Enclosing the natural occupation numbers of trans-cinnamic acid

trans-Cinnamic acid, C₉H₈O₂, has the SMILES OC(=O)/C=C/c1ccccc1, whose order numbers its heavy atoms. It is held planar, with these (y, z) in Å: O1 (−0.98, 4.27), C2 (0.07, 3.40), O3 (1.22, 3.78), C4 (−0.39, 2.00), C5 (0.51, 1.00), C6 (0.24, −0.44), C7 (1.33, −1.33), C8 (1.14, −2.71), C9 (−0.16, −3.23), C10 (−1.25, −2.36), C11 (−1.06, −0.98), H on O1 (−0.59, 5.16). The other hydrogens lie on the outer bisectors, with C–H = 1.09 Å. Ĥ is the Coulomb Hamiltonian of 8 of its 12 valence π electrons (70 electrons in all are frozen) in 8 orbitals: π₃² π₄² π₅² π₆² of Hartree–Fock (RHF) in 6-31G, and the lowest 4 of the 5 virtual π combinations closest to the STO-3G space. Its rounded integrals define a finite-basis problem, not the continuum one. Energies are in mEh, with totals counted from E(RHF) = −495.006 Eh. The Fock levels are π₃ −484 (46% on O1), π₄ −422 (28% on C5), π₅ −351, π₆ −322 (24% on C4), π₇ 128 (24% on C5), π₈ 221, π₉ 244 (25% on C2) and π₁₀ 351 (27% on C4). Percentages are uncertified weights of orbitals on atoms and, below, of vectors in excitations i → a of the RHF determinant (only the largest are listed).

ψ is the lowest of 1764 ¹A′ states (in Cs), and n₁ ≥ … ≥ n₈ are the eigenvalues of its spin-summed one-electron density matrix. Given sharp floors L under its energy and β under the next level, bound them from the energies E and occupations of trial states φ: configuration interaction truncated by excitation rank. Bounds are rounded outwards. Widths are taken from the printed bounds; other table entries, intermediate steps and diagnostics use unrounded values.

As an exception, sums of occupations come from their rounded bounds. The margin (±) from Weyl's inequality is rounded up.

The second ¹A′ level (51% π₅ → π₇), rounded down, is β = 228. A verified Cholesky factorization of Ĥ − β plus a rank-one term proves that only ψ lies below it (this step needs the whole matrix, and is not timed below). A converged Temple bound gives L ≈ −68.922. By Eckart, the angle between φ and ψ has sin²θ ≤ (E − L)/(β − L). Half of any orbital's occupation is a probability, sin²α, and no measurement separates two states by more than their angle, so α moves by at most θ. By min–max this holds for each n_k.

CISD lies 4.4229 above L, so θ ≤ arcsin √(4.4229/296.922) ≈ 0.1224. Its n₅ = 0.0598 has α = 0.1738, so ψ's lies between 2 sin²(0.1738 − θ) and 2 sin²(0.1738 + θ), in [0.005, 0.171]. Its n₄ = 1.9441 has α = 1.4028, so ψ's lies between 2 sin²(1.4028 − θ) and 2 sin²(1.4028 + θ), in [1.836, 1.996]. Weyl's inequality with the trace distance gives only n₅ = 0.0598 ± 0.245, which does not even prove it positive. The last column divides by the uncertified true n₅ = 0.0728.
φ | dimension | ms to find φ | E − L | θ ≤ | true θ (uncertified) | n₄ of φ | of ψ | n₅ of φ | of ψ | width/n₅
RHF | 1 | <0.1 | 68.9 | 0.503 | 0.31 | 2 | [1.535, 2] | 0 | [0, 0.465] | 6.4
CISD | 153 | 2 | 4.42 | 0.123 | 0.061 | 1.9441 | [1.836, 1.996] | 0.0598 | [0.005, 0.171] | 2.3
CISDT | 569 | 21 | 4.04 | 0.117 | 0.057 | 1.9430 | [1.840, 1.995] | 0.0610 | [0.006, 0.167] | 2.2
CISDTQ | 1195 | 190 | 0.104 | 0.0187 | 0.0071 | 1.9321 | [1.917, 1.946] | 0.0723 | [0.059, 0.087] | 0.38
CISDTQ5 | 1611 | 460 | 0.0833 | 0.0168 | 0.0062 | 1.9320 | [1.919, 1.944] | 0.0724 | [0.060, 0.086] | 0.36
CISDTQ56 | 1747 | 660 | 0.000703 | 0.00154 | 0.00048 | 1.9317 | [1.9305, 1.9328] | 0.0728 | [0.0716, 0.0740] | 0.033

With CISDTQ56's θ ≤ 0.00154:
occupation | φ's natural orbital | in φ | α | in ψ
n₁ | 100% π₃ | 1.9760 | 1.4610 | [1.9753, 1.9767]
n₂ | 94% π₄ | 1.9560 | 1.4219 | [1.9551, 1.9570]
n₃ | 100% π₅ | 1.9461 | 1.4058 | [1.9450, 1.9471]
n₄ | 95% π₆ | 1.9317 | 1.3849 | [1.9305, 1.9328]
n₅ | 92% π₇ | 0.0728 | 0.1920 | [0.0716, 0.0740]
n₆ | 100% π₈ | 0.0533 | 0.1640 | [0.0523, 0.0544]
n₇ | 72% π₉ | 0.0406 | 0.1430 | [0.0397, 0.0416]
n₈ | 72% π₁₀ | 0.0235 | 0.1086 | [0.0228, 0.0242]

The weak occupations, from n₅ on, add up to [0.1864, 0.1942], while 8 less the others gives [0.1864, 0.1941]. Between 0.02 and 1.98, a common rule for choosing active orbitals, lie n₁ to n₈, and provably no others. Lowering L by 0.1 would widen n₅ to [0.059, 0.088], by 1 to [0.035, 0.123] and by 10 to [0.0002, 0.2663].